Closed-form bounds for a C₂₂H₁₆ hydrocarbon with four hexagons in the Hubbard model

The molecule is C₂₂H₁₆, with the SMILES C=Cc1cc(-c2ccccc2)c2ccc3ccccc3c2c1. Its 22 carbons, numbered in that order, have one π orbital each, and the 25 bonds are 1–2–…–11, 12–13–…–22, 3–22, 5–12, 6–11, 12–21 and 15–20. The Hamiltonian is H = −t Σ hᵢⱼ + U Σ nᵢ↑nᵢ↓, where hᵢⱼ = Σσ (c†ᵢσ cⱼσ + h.c.) hops along a bond. Here t = 1 and U = 8, so energies are in units of t.

We bracket E₀, the lowest energy of this finite lattice model with 22 π electrons, from the bond graph and its spectrum. Working figures are rounded, while bounds come from interval arithmetic.

Bounds are rounded outwards (lower ones down, upper ones up), and working figures to the nearest. Gaps and percentages come from the printed bounds, and a percentage after “at least” is rounded down.

The graph is bipartite, with the 11 atoms 1, 3, 5, 7, 9, 11, 13, 15, 17, 19 and 21 on one sublattice and 11 on the other, so by Lieb's theorem the ground state has spin 0. Its adjacency matrix A has no zero eigenvalues, and the eigenvalues are ±x, where y = x² solves y¹¹ − 25y¹⁰ + 265y⁹ − … − 100 = 0. So x = 2.50352, 2.18624, 1.96181, 1.66882, 1.41421, 1.36468, 1 (twice), 0.86002, 0.69505 and 0.48374. Dropping the repulsion gives E₀ ≥ −2Σx ≥ −30.277.

At half filling the repulsion equals 4Σ(nᵢ − 1)². Give each atom all of its repulsion and half of each hop. Its d neighbours act as one orbital with hopping √d/2, so that star's lowest energy is 2 − √(4 + d). With one of degree 1, 14 of degree 2 and seven of degree 3, E₀ ≥ −0.2361 − 14×0.4495 − 7×0.6458 = −11.0497.

Langer and Mattis's bound splits H − 44 by spin, into two copies of Tσ + 2Σsᵢ(nᵢσ − ½), where Tσ is one spin's hopping and sᵢ = 2nᵢ,−σ − 1 = ±1 is conserved. With s the diagonal matrix of those signs, each is at least −½tr√(A² + 4 − 2(As + sA)). Changing sign on one sublattice reverses only the last term, so by concavity it can be dropped:
E₀ ≥ 44 − tr√(A² + 4) ≈ 44 − 2(3.2043 + 2.9630 + 2.8016 + 2.6048 + 2.4495 + 2.4212 + 2×2.2361 + 2.1771 + 2.1173 + 2.0577) = −10.5374, and the certified bound is E₀ ≥ −10.538.

For upper bounds, let the two spins fill the negative levels of −A with opposite staggered potentials ±Δ. At Δ = 3.7, with ω = √(x² + Δ²), each eigenvalue ±x contributes −x²/ω to the hopping energy and Δ/ω to the total staggered moment.

x | eigenvalues | ω | x²/ω | Δ/ω
2.50352 | 2 | 4.467 | 1.403 | 0.828
2.18624 | 2 | 4.298 | 1.112 | 0.861
1.96181 | 2 | 4.188 | 0.919 | 0.883
1.66882 | 2 | 4.059 | 0.686 | 0.912
1.41421 | 2 | 3.961 | 0.505 | 0.934
1.36468 | 2 | 3.944 | 0.472 | 0.938
1.00000 | 4 | 3.833 | 0.261 | 0.965
0.86002 | 2 | 3.799 | 0.195 | 0.974
0.69505 | 2 | 3.765 | 0.128 | 0.983
0.48374 | 2 | 3.731 | 0.063 | 0.992

The hopping energy is −12.010, and the moment per atom is m = 0.9305. Each atom's double occupancy is (1 − mᵢ²)/4, and uneven moments only lower the total, so this spin-density wave's repulsion is at most 44(1 − m²) ≈ 5.903, and E₀ ≤ −6.107. A self-consistent unrestricted determinant reaches −6.117, with |n↑ − n↓| = 0.97 (1), 0.94 (2, 4, 7, 8, 9, 10, 11, 13, 14, 16, 17, 18, 19, 22) and 0.91 (3, 5, 6, 12, 15, 20, 21) on the atoms in brackets.

A product of singlets puts the six-electron ground state on the hexagons {3, 4, 5, 12, 21, 22}, {6, 7, 8, 9, 10, 11} and {15, 16, 17, 18, 19, 20} (at most −2.0481 each) and the two-electron one on 1–2 and 13–14 (4 − √20 = −0.4721 each). The other five bonds average to zero, so E₀ ≤ −7.088.

With the product of singlets, −10.538 ≤ E₀ ≤ −7.088, a gap of 49% of that state's binding energy from separate atoms. A matrix-product state of bond dimension 200 reaches −7.978, so at least 25% of that gap is on the upper side. Redoing the closed-form constructions at other U, with Δ retuned (to 0, the free determinant, for U ≤ 2), gives:

U | E₀ ≥ | ≤ spin-density wave | ≤ product of singlets | gap to the best of these
0.5 | −27.683 | −27.526 | −25.356 | 0.57%
1 | −25.391 | −24.776 | −22.926 | 2.5%
2 | −21.597 | −19.276 | −18.700 | 12%
4 | −16.295 | −11.498 | −12.662 | 29%
16 | −5.925 | −3.106 | −3.673 | 61%